Ising model on the sodalite net, with J₁, J₄ and h

The infinite sodalite net has sites (2,1,0), (1,2,0), (2,0,1), (0,2,1), (1,0,2), (0,1,2), repeated with periods (2,2,2), (2,−2,2) and (−2,2,2), with metric R² = x² + y² + z². Each site has a spin σ = ±1, and H = Σ J σᵢσⱼ − Σ h σᵢ, counting each pair once, with couplings labelled by symmetry class.

class | R² | example | pairs per site
1 | 2 | (2,1,0) to (1,2,0) | 2
4 | 8 | (2,1,0) to (0,1,2) | 2

Bound the ground-state energy per site, E₀, for (J₁, J₄, h) = (−4, 3, 1), (−2, 1, 2) and (3, −1, 3).

With spatial averages M = ⟨σ⟩ and C = ⟨σᵢσⱼ⟩, the energy per site is E = 2J₁C₁ + 2J₄C₄ − hM. An inequality that holds in every state of a small cluster can be averaged over all the cluster's symmetry images. That makes it a linear constraint on these moments in any configuration, periodic or not. Below, a, b, c, … are the values on a cluster's sites, in order, and brackets give the classes of their pairs. Each step adds a constraint that the last optimum violates, and minimizes E again. The steps were picked from a wider search, with the final certificate known.

For (−4, 3, 1), E = −M − 8C₁ + 6C₄. Term by term, E ≥ −15 at the moments (M, C₁, C₄) = (1, 1, −1).
On the pair a (2,1,0), b (0,1,2) [in class 4], L₁ = ⟨(1−a)(1−b)⟩ = 1 − 2M + C₄ ≥ 0. It was −2 at the last optimum; now linear programming gives E ≥ −14 at (0, 1, −1).
On the 4-site cluster a (2,0,1), b (2,1,0), c (1,2,0), d (0,2,1) [ab, bc, cd in class 1; da in 4], one of a = b, b = c, c = d, d ≠ a must fail. Their failure rates obey 3(1 − C₁)/2 + (1 + C₄)/2 ≥ 1, or L₂ = 2 − 3C₁ + C₄ ≥ 0. It was −2; now E ≥ −26/3 at (0, 1/3, −1).
The certificate is E + 26/3 = (1/2)L₁ + (8/3)L₂ + (17/6)(1 + C₄), in which no term is negative. From above, a search of periodic cells suggests σ = −1 only at (3,2,0), (0,2,1), (1,0,2), (0,1,2), (0,3,2), (0,2,3), with periods (4,0,0), (0,4,0), (0,0,4) (12-site cell). Per cell 8 of 24 and 24 of 24 pairs are antiparallel, which matches the optimum, so E₀ = −26/3.
Relative to the ordering energy (a uniformly random configuration’s energy minus this one’s), 26/3, the gap went 73%, 62%, 0, and dropping one constraint reopens it to 12% (L₁) or 62% (L₂). For general couplings the multipliers are h/2 on L₁, −2J₁/3 on L₂ and (4J₁ + 12J₄ − 3h)/6 on (1 + C₄). Varying h alone, the proof holds for 0 ≤ h ≤ 20/3. Above 20/3 the structure is beaten by σ = +1 everywhere, with moments (1, 1, 1).

For (−2, 1, 2), E = −2M − 4C₁ + 2C₄. With L₁ and L₂, E ≥ −4 at (1, 1, 1).
The certificate is E + 4 = L₁ + L₂ + (1 − C₁). Take σ = +1 everywhere. Per cell 0 of 12 and 0 of 12 pairs are antiparallel, which matches the optimum, so E₀ = −4.
Relative to the ordering energy, 4, dropping one constraint reopens the gap to 33% (L₁) or 50% (L₂). For general couplings the multipliers are h/2 on L₁, (4J₄ − h)/2 on L₂ and (3h − 4J₁ − 12J₄)/2 on (1 − C₁). Varying h alone, the proof holds for 4/3 ≤ h ≤ 4. Below 4/3 the structure is beaten by σ = −1 only at (3,2,0), (0,2,1), (1,0,2), (0,1,2), (0,3,2), (0,2,3), with periods (4,0,0), (0,4,0), (0,0,4) (12-site cell), with moments (0, 1/3, −1).

For (3, −1, 3), E = −3M + 6C₁ − 2C₄. With L₁ and L₂, E ≥ −11 at (1, −1, 1).
On (2,1,0), (1,2,0) [in class 1], L₃ = ⟨(1−a)(1−b)⟩ = 1 − 2M + C₁ ≥ 0. It was −2; now E ≥ −8 at (0, −1, 1).
On a (2,0,1), b (0,2,1), c (1,2,0), d (2,1,0) [bc, cd, da in 1; ab in 4], one of a = b, b ≠ c, c ≠ d, d ≠ a must fail. Their failure rates obey (1 − C₄)/2 + 3(1 + C₁)/2 ≥ 1, or L₄ = 2 + 3C₁ − C₄ ≥ 0. It was −2; now E ≥ −5 at (1/3, −1/3, 1).
The certificate is E + 5 = (3/2)L₃ + (3/2)L₄ + (1/2)(1 − C₄). Take σ = −1 only where y ≡ 1 mod 2 (6-site cell). Per cell 8 of 12 and 0 of 12 pairs are antiparallel, which matches the optimum, so E₀ = −5.
Relative to the ordering energy, 5, the gap went 120%, 60%, 0, and dropping one constraint reopens it to 40% (L₃) or 60% (L₄). As M = 1/3 − (1/2)L₃ + (1/6)L₄ − (1/6)(1 − C₄), any configuration within ε of E₀ has 1/3 − (1/3)ε ≤ M ≤ 1/3 + (1/9)ε.

The searches whose results were kept took 0.4 s.